Diamagnetism and the Landau bound combined

(a) A particle in the plane has H = Π² + V, where Π = p − A and ħ = 2m = 1. The field curl A is B = 9r/2 + 1, and V = 4r⁶. Enclose its lowest energy E₀ over all angular momenta.
(b) As in (a), with B = 9r/2 + 2.
(c) As in (a), with B = 9r/2 + 4.

Bounds are rounded outwards (lower ones down, upper ones up). Gaps and percentages come from the rounded numbers as printed.

(a) As [Π₁, Π₂] = iB, Π² − B is a square. By the diamagnetic inequality also Π² ≥ div W − W² for any radial field W, with div W = W′ + W/r. Mixing them in shares θ and 1 − θ gives H ≥ U = V + θB + (1 − θ)(div W − W²).

θ = 1 has U = 4r⁶ + 9r/2 + 1, and so E₀ ≥ 1.

θ = 0 with W = 5r³/4 + 7r/4 has
  U = 4r⁶ + (−25r⁶/16 − 35r⁴/8 + 31r²/16 + 7/2) = 39r⁶/16 − 35r⁴/8 + 31r²/16 + 7/2
  U − 27/8 = 39r⁶/16 − 35r⁴/8 + 31r²/16 + 1/8 = (39/16)r²(r² − 1)² + (1/2)(r² − 1/2)² ≥ 0
so E₀ ≥ 27/8 > 3.37.

θ = 1/4 with W = r³ + 13r/6 has
  U = 4r⁶ + (1/4)(9r/2 + 1) + (3/4)(−r⁶ − 13r⁴/3 − 25r²/36 + 13/3) = 13r⁶/4 − 13r⁴/4 − 25r²/48 + 9r/8 + 7/2
  U − 7/2 = 13r⁶/4 − 13r⁴/4 − 25r²/48 + 9r/8 = r(r − 5/6)²(13r³/4 + 3249r²/625 + 1569r/500 + 81/50) + 1637r⁵/7500 + 343r⁴/18000 ≥ 0
so E₀ ≥ 7/2 = 3.5.

Upper bound. Take A azimuthal, of size 3r²/2 + r/2. Radial states see the potential 4r⁶ + 9r⁴/4 + 3r³/2 + r²/4. The state ψ = e^(−a²r²/2) has ⟨rⁿ⁺²⟩/⟨rⁿ⟩ = (n + 2)/(2a²) and ⟨r⟩ = √π/(2a), and kinetic energy a². So ⟨H⟩ = a² + 24/a⁶ + 9/(2a⁴) + 9√π/(8a³) + 1/(4a²), which has a minimum near a = 1.82, and a = 7/4 gives E₀ ≤ 49/16 + 98304/117649 + 1152/2401 + 72√π/343 + 4/49 < 4.84.

So 3.50 ≤ E₀ ≤ 4.84, a gap of 33% of ⟨Π²⟩ (4.06). Numerically (uncertified) E₀ ≈ 4.653. On the same scale the lower bounds 1.00, 3.37 and 3.50 miss it by 90%, 32% and 28%, and the upper by 4.6%.

(b) θ = 1 has U = 4r⁶ + 9r/2 + 2, and so E₀ ≥ 2.

θ = 0 with W = 5r³/4 + 7r/4 has
  U = 4r⁶ + (−25r⁶/16 − 35r⁴/8 + 31r²/16 + 7/2) = 39r⁶/16 − 35r⁴/8 + 31r²/16 + 7/2
  U − 27/8 = 39r⁶/16 − 35r⁴/8 + 31r²/16 + 1/8 = (39/16)r²(r² − 1)² + (1/2)(r² − 1/2)² ≥ 0
so E₀ ≥ 27/8 > 3.37.

θ = 3/4 with W = 4r + 1/4 has
  U = 4r⁶ + (3/4)(9r/2 + 2) + (1/4)(−16r² − 2r + 127/16 + 1/(4r)) = 4r⁶ − 4r² + 23r/8 + 223/64 + 1/(16r)
  r(U − 81/20) = 4r⁷ − 4r³ + 23r²/8 − 181r/320 + 1/16 = (r − 5/8)²[4r³(r + 5/8)² + (r − 1/5)²(25r/8 + 4) + 37r²/32 + 2697r/5120] + 391r²/102400 + 1567r/327680 ≥ 0
so E₀ ≥ 81/20 = 4.05.

Upper bound. Take A azimuthal, of size 3r²/2 + r. Radial states see the potential 4r⁶ + 9r⁴/4 + 3r³ + r². The state ψ = e^(−a²r²/2) has ⟨rⁿ⁺²⟩/⟨rⁿ⟩ = (n + 2)/(2a²) and ⟨r⟩ = √π/(2a), and kinetic energy a². So ⟨H⟩ = a² + 24/a⁶ + 9/(2a⁴) + 9√π/(4a³) + 1/a², which has a minimum near a = 1.88, and a = 9/5 gives E₀ ≤ 81/25 + 125000/177147 + 625/1458 + 125√π/324 + 25/81 < 5.37.

So 4.05 ≤ E₀ ≤ 5.37, a gap of 28% of ⟨Π²⟩ (4.72). Numerically (uncertified) E₀ ≈ 5.214. On the same scale the lower bounds 2.00, 3.37 and 4.05 miss it by 68%, 39% and 25%, and the upper by 3.3%.

(c) θ = 1 has U = 4r⁶ + 9r/2 + 4, and so E₀ ≥ 4.

θ = 0 with W = 4r³/3 + 5r/3 has
  U = 4r⁶ + (−16r⁶/9 − 40r⁴/9 + 23r²/9 + 10/3) = 20r⁶/9 − 40r⁴/9 + 23r²/9 + 10/3
  U − 10/3 = 20r⁶/9 − 40r⁴/9 + 23r²/9 = (20/9)r²(r² − 1)² + r²/3 ≥ 0
so E₀ ≥ 10/3 > 3.33.

θ = 9/10 with W = 6r + 1/2 has
  U = 4r⁶ + (9/10)(9r/2 + 4) + (1/10)(−36r² − 6r + 47/4 + 1/(2r)) = 4r⁶ − 18r²/5 + 69r/20 + 191/40 + 1/(20r)
  r(U − 11/2) = 4r⁷ − 18r³/5 + 69r²/20 − 29r/40 + 1/20 = (r − 2/3)²[(r − 1/6)²(4r³ + 20r²/3 + 81r/40 + 81/20) + 1951r³/360 + 587r²/8640] + 9613r⁴/8640 + 139r³/864 ≥ 0
so E₀ ≥ 11/2 = 5.5.

Upper bound. Take A azimuthal, of size 3r²/2 + 2r. Radial states see the potential 4r⁶ + 9r⁴/4 + 6r³ + 4r². The state ψ = e^(−a²r²/2) has ⟨rⁿ⁺²⟩/⟨rⁿ⟩ = (n + 2)/(2a²) and ⟨r⟩ = √π/(2a), and kinetic energy a². So ⟨H⟩ = a² + 24/a⁶ + 9/(2a⁴) + 9√π/(2a³) + 4/a², which has a minimum near a = 2.02, and a = 2 gives E₀ ≤ 4 + 3/8 + 9/32 + 9√π/16 + 1 = 181/32 + 9√π/16 < 6.66.

So 5.50 ≤ E₀ ≤ 6.66, a gap of 19% of ⟨Π²⟩ (6.27). Numerically (uncertified) E₀ ≈ 6.590. On the same scale the lower bounds 4.00, 3.33 and 5.50 miss it by 41%, 52% and 17%, and the upper by 1.1%.